Lower bounds from smaller clusters, for an exciton on a neutral donor with hole mass 1 and electron mass 12

Four point charges move in continuous three-dimensional space, with H = Σ pᵢ²/2mᵢ + Σᵢ<ⱼ qᵢqⱼ/rᵢⱼ and ħ = 1. Particles 1 to 4 have charges +1, −1, −1, +1 and masses ∞, 12, 12, 1. E is the bottom of the spectrum, with identical particles symmetric in space. Labels such as 12 name groups of particles. Bound E by splitting H.

Bounds are rounded outwards (lower ones down, upper ones up). Gaps, and percentages of them, come from the printed numbers.

If H is split into pieces, E is at least the sum of their ground energies. An attraction −g/r with kinetic energy νk²/2, where the momentum k is conjugate to the separation, has the ground energy −g²/(2ν). An isolated pair has ν = 1/mᵢ + 1/mⱼ:
attracting pairs | g | ν | energy alone
12, 13 | 1 | 1/12 | −6
24, 34 | 1 | 13/12 | −6/13

Drop the repulsions (14, 23) and divide each particle's kinetic energy equally among its attractions. Rounded down, the pairs get ν₁₂ = ν₁₃ = 1/24; ν₂₄ = ν₃₄ = 13/24, so E ≥ −½[2 × 1/(1/24) + 2 × 1/(13/24)] ≥ −25.847. Better, particle 2 gives all to 12; 3 gives all to 13; 4 gives 0.5 to 24 and 0.5 to 34. Then ν₁₂ = ν₁₃ = 1/12; ν₂₄ = ν₃₄ = 0.5, and E ≥ −½[2 × 1/(1/12) + 2 × 1/0.5] = −14.000. Letting each k mix in the other particles' momenta was found to gain under 2%.

A triple can also keep part of a repulsion. Each takes a positive part of the kinetic form, which fixes its three ν (rounded here, with their shares of the isolated values; the rest of each is spent in triples that lack that pair). Its energy is at least inf (hφ)/φ for its Hamiltonian h and any φ > 0 (Barta). Here log φ is a polynomial of 255 terms in compactified distances, and Bernstein expansions verify the infimum. With optimized shares:
123: potential −0.89/r₁₂ − 0.89/r₁₃ + 0.97/r₂₃, with ν₁₂ = 0.07286 (87%), ν₁₃ = 0.07286 (87%), ν₂₃ = 0.14233 (85%). Its pair 12 alone would have −5.436, and the triple is above −5.5012.
124 (and likewise 134): potential −0.11/r₁₂ − 0.76/r₂₄ + 0.5/r₁₄, with ν₁₂ = 0.01039 (12%), ν₂₄ = 0.41518 (38%), ν₁₄ = 0.33137 (33%). Its pair 24 alone would have −0.6956, and the triple is above −0.7355.
234: potential −0.24/r₂₄ − 0.24/r₃₄ + 0.03/r₂₃, with ν₂₄ = 0.3104 (29%), ν₃₄ = 0.3104 (29%), ν₂₃ < 0.0001. Its pair 24 alone would have −0.09278, and the triple is above −0.2767.
So E ≥ −5.5012 − 2 × 0.7355 − 0.2767 ≥ −7.249.

Alternatively, keep all six forces. At each distance R of its nuclei, a hydrogen molecule's electrons lie above the clamped curve W(R), which includes 1/R and is bounded below separately. Let −ε(s) be the resulting lower bound on the nuclear motion sk²/2 + W, so that ε(0) = 1.1746. Let 2 and 3 play the molecule's electrons, with an inverse mass of at least a = 0.08333, and keep only the relative motion of 1 and 4, whose inverse masses, rounded down, add up to ν = 1. Scaling gives s = ν/a ≥ 12, and E ≥ −ε/a = −1.0118/0.08333 ≥ −12.143. The value ε = 1.0118 isn't set by the well, but is all that is proved about W beyond R = 170.

From above, 200 correlated Gaussians give E ≤ −6.808, in ball arithmetic. Relative to that energy:
pieces | E ≥ | gap | seconds
pairs, equal shares | −25.847 | 280% | –
pairs, tuned shares | −14.000 | 106% | –
triples | −7.249 | 6.5% | 95
one hydrogen molecule | −12.143 | 78% | –
Thus −7.249 ≤ E ≤ −6.808, from the row for triples. Triples close 94% of the gap that pairs leave.

The rest is uncertified. The triples' own trial energies add up to −7.104, so up to about 33% of their gap comes from bounding them, and the rest from the splitting. With the repulsions dropped, the best triples would give about −13.8. In the Gaussian state the repulsion is 0.914 (14) and 3.76 (23), or 65% of the pairs' gap of 7.192. Each triple's mean in that state exceeds its bound. The last column is the loss, relative to |E|, of the best splitting without that triple and its copies.
triple | mean | excess, over all copies | loss without it
123 | −5.4220 | 0.0792 | 74%
124 (×2) | −0.5973 | 0.2764 | 15%
234 | −0.1919 | 0.0848 | 0.86%

The relaxations' optimal ⟨1/r⟩, beside the Gaussian state's:
pairs | coupling | triples' optimum | Gaussians
12, 13 | −1 | 7.0 | 8.23
14 | +1 | 0.58 | 0.914
23 | +1 | 1.6 | 3.76
24, 34 | −1 | 1.2 | 0.921